Order of two Bloch levels at M in a tetragonal lattice with space group P4mm

A particle in the infinite continuum has H = −∇² + V, with

V = 0.3 C₁ − 0.3 C₂ − 0.4 C₃
C₁ = sin z
C₂ = cos x cos z + cos y cos z
C₃ = cos x sin z + cos y sin z

The coordinates are the phases bᵢ·r of the cell's reciprocal basis, so ∇² = ∂x² + ∂y² + 1.5∂z², with energies in units of ħ²b₁²/2m. Reciprocal vectors G = (h, j, l) have integer entries, and |G|² = h² + j² + 1.5l².

At Bloch vector k = (1/2, 1/2, 0), sector A is even under (x, y, z) → (−y, −x, z), and odd under (−x, y, z). Sector B is odd under (−y, −x, z) and (−x, −y, z). Bound their lowest levels, E_A and E_B, and Δ = E_B − E_A.

Bounds are rounded outwards (lower ones down, upper ones up). Percentages and bounds on Δ come from the printed numbers.

Term by term V ≥ −(0.3×1 + 0.3×2 + 0.4×2) = −1.7, and subdividing the cell proves V ≥ v = −1.26.

Sector A has symmetrized waves of kinetic energy 0.5, 2, 2, …, of which ten are needed.

function | kinetic energy t | mean square
f₁ = sin(x/2) sin(y/2) | 0.5 | 1/4
f₂ = sin(x/2) sin(y/2) cos z | 2 | 1/8
f₃ = sin(x/2) sin(y/2) sin z | 2 | 1/8
f₄ = sin(3x/2) sin(y/2) + sin(x/2) sin(3y/2) | 2.5 | 1/2
f₅ = sin(3x/2) sin(y/2) cos z + sin(x/2) sin(3y/2) cos z | 4 | 1/4
f₆ = sin(3x/2) sin(y/2) sin z + sin(x/2) sin(3y/2) sin z | 4 | 1/4
f₇ = sin(x/2) sin(y/2) cos 2z | 6.5 | 1/8
f₈ = sin(x/2) sin(y/2) sin 2z | 6.5 | 1/8
f₉ = sin(3x/2) sin(y/2) cos 2z + sin(x/2) sin(3y/2) cos 2z | 8.5 | 1/4
f₁₀ = sin(3x/2) sin(y/2) sin 2z + sin(x/2) sin(3y/2) sin 2z | 8.5 | 1/4

C₁f₁ = f₃
C₂f₁ = −f₂ + (1/2) f₅
C₃f₁ = −f₃ + (1/2) f₆
Vf₁ = 0.3 f₂ + 0.7 f₃ − 0.15 f₅ − 0.2 f₆
C₁f₃ = (1/2) f₁ − (1/2) f₇
C₂f₃ = −(1/2) f₈ + (1/4) f₁₀
C₃f₃ = −(1/2) f₁ + (1/4) f₄ + (1/2) f₇ − (1/4) f₉
Vf₃ = 0.35 f₁ − 0.1 f₄ − 0.35 f₇ + 0.15 f₈ + 0.1 f₉ − 0.075 f₁₀

So f₁ has energy θ = 0.5, and squared couplings (after normalization) w₂ = 0.3²/2 = 0.045, w₃ = 0.7²/2 = 0.245, w₅ = 0.15² = 0.0225 and w₆ = 0.2² = 0.04. Orthogonal to f₁ and f₃, H ≥ t + v ≥ 2 − 1.26 = 0.74. So E = 0.239 is a lower bound if the Schur complement of H − E on f₁ and f₃ is nonnegative. Each other function lowers that by at most the product of its couplings over t + v − E, which leaves 1/4 × [[a, b], [b, c]], with
a = 0.261 − 0.045/0.501 − 0.0625/2.501 ≥ 0.1461
c = 0.8805 − 0.02/1.001 − 0.0725/5.001 − 0.015625/7.001 ≥ 0.8437
b = 0.35
As a > 0 and ac ≥ b², E_A ≥ 0.239. From above, f₁ + u f₃ has energy (0.5 + 0.7 u + u²)/(1 + 0.5 u²), and u = −0.42 gives E_A ≤ 0.352.

Sector B starts at t = 0.5, 2, 2, …, of which eight are needed.

function | t | mean square
g₁ = sin(x/2 + y/2) | 0.5 | 1/2
g₂ = sin(x/2 + y/2) sin z | 2 | 1/4
g₃ = sin(3x/2 + y/2) + sin(x/2 + 3y/2) | 2.5 | 1
g₄ = sin(3x/2 + y/2) sin z + sin(x/2 + 3y/2) sin z | 4 | 1/2
g₅ = sin(3x/2 + y/2) cos z + sin(x/2 + 3y/2) cos z | 4 | 1/2
g₆ = sin(x/2 + y/2) cos 2z | 6.5 | 1/4
g₇ = sin(3x/2 + y/2) sin 2z + sin(x/2 + 3y/2) sin 2z | 8.5 | 1/2
g₈ = sin(3x/2 + y/2) cos 2z + sin(x/2 + 3y/2) cos 2z | 8.5 | 1/2

C₁g₁ = g₂
C₂g₁ = (1/2) g₅
C₃g₁ = (1/2) g₄
Vg₁ = 0.3 g₂ − 0.2 g₄ − 0.15 g₅
C₁g₂ = (1/2) g₁ − (1/2) g₆
C₂g₂ = (1/4) g₇
C₃g₂ = (1/4) g₃ − (1/4) g₈
Vg₂ = 0.15 g₁ − 0.1 g₃ − 0.15 g₆ − 0.075 g₇ + 0.1 g₈

Here θ = 0.5, and w₂ = 0.3²/2 = 0.045, w₄ = 0.2² = 0.04 and w₅ = 0.15² = 0.0225. Keeping g₁ and g₂, with E = 0.442 below 2 − 1.26:
a = 0.058 − 0.0625/2.298 ≥ 0.0308
c = 0.779 − 0.02/0.798 − 0.01125/4.798 − 0.015625/6.798 ≥ 0.7492
b = 0.15
As a > 0 and ac ≥ b², E_B ≥ 0.442. From above, g₁ + u g₂ has energy (0.5 + 0.3 u + u²)/(1 + 0.5 u²), and u = −0.2 gives E_B ≤ 0.471.

So far 0.09 ≤ Δ ≤ 0.232, which already puts A lower. Now let P project on a sector's n functions of least kinetic energy, listed above or not. Ritz's upper bound ignores the rest. Schur's lower bound keeps the couplings to them, but lowers V to −1.26 among them. Aronszajn's lowers W = V + 1.26 ≥ 0 to WP(PWP)⁻¹PW, and also bounds the second level, which Temple's inequality needs.

sector | n | Ritz (upper) | Schur | Aronszajn | Temple | (upper − best lower)/splitting | time
A | 1 | 0.50 | 0.05 | 0.13 | −0.97 | 249% | 5 ms
A | 3 | 0.327 | 0.294 | 0.296 | 0.240 | 21% | 4 ms
A | 7 | 0.3070 | 0.3026 | 0.3029 | 0.2932 | 2.8% | 4 ms
A | 17 | 0.303509 | 0.303472 | 0.303473 | 0.303279 | 0.024% | 5 ms
A | 38 | 0.30347666 | 0.30347634 | 0.30347635 | 0.30347344 | 0.00021% | 7 ms
B | 1 | 0.50 | 0.35 | 0.36 | 0.05 | 94% | 4 ms
B | 3 | 0.471 | 0.442 | 0.443 | 0.385 | 19% | 4 ms
B | 9 | 0.45245 | 0.45190 | 0.45192 | 0.45049 | 0.36% | 5 ms
B | 20 | 0.45221 | 0.45198 | 0.45198 | 0.45110 | 0.15% | 6 ms
B | 47 | 0.45201515 | 0.45201479 | 0.45201480 | 0.45201154 | 0.00024% | 8 ms

Hence 0.14853814 ≤ Δ ≤ 0.14853880, and A is lower. Among all the levels at this k (uncertified), E_A is band 1 and E_B is shared by bands 3 and 4.

First-order perturbation theory gives Δ = 0, missing the splitting. Second order gives 0.5 − 0.29/1.5 − 0.0625/3.5 ≈ 0.288810 for A, which is provably too low, by about 9.9% of |Δ|. For B it gives 0.5 − 0.045/1.5 − 0.0625/3.5 ≈ 0.452143, which is provably too high, by about 0.086% of |Δ|.

Against E_B ≈ 0.452015, at n = 9 the Ritz value, 0.452443, is 0.000428 too high and the Schur bound, 0.451908, is 0.000107 too low. The omitted part of the state has mean kinetic energy 6.7 and mean potential −0.1 (uncertified), where the bound assumes −1.26. Giving every omitted function the least of their kinetic energies, 4.5, makes the Schur bound 0.451412, which multiplies its error by 5.6. Using the floor −1.7 instead makes the Schur bound 0.451851, which multiplies its error by 1.5.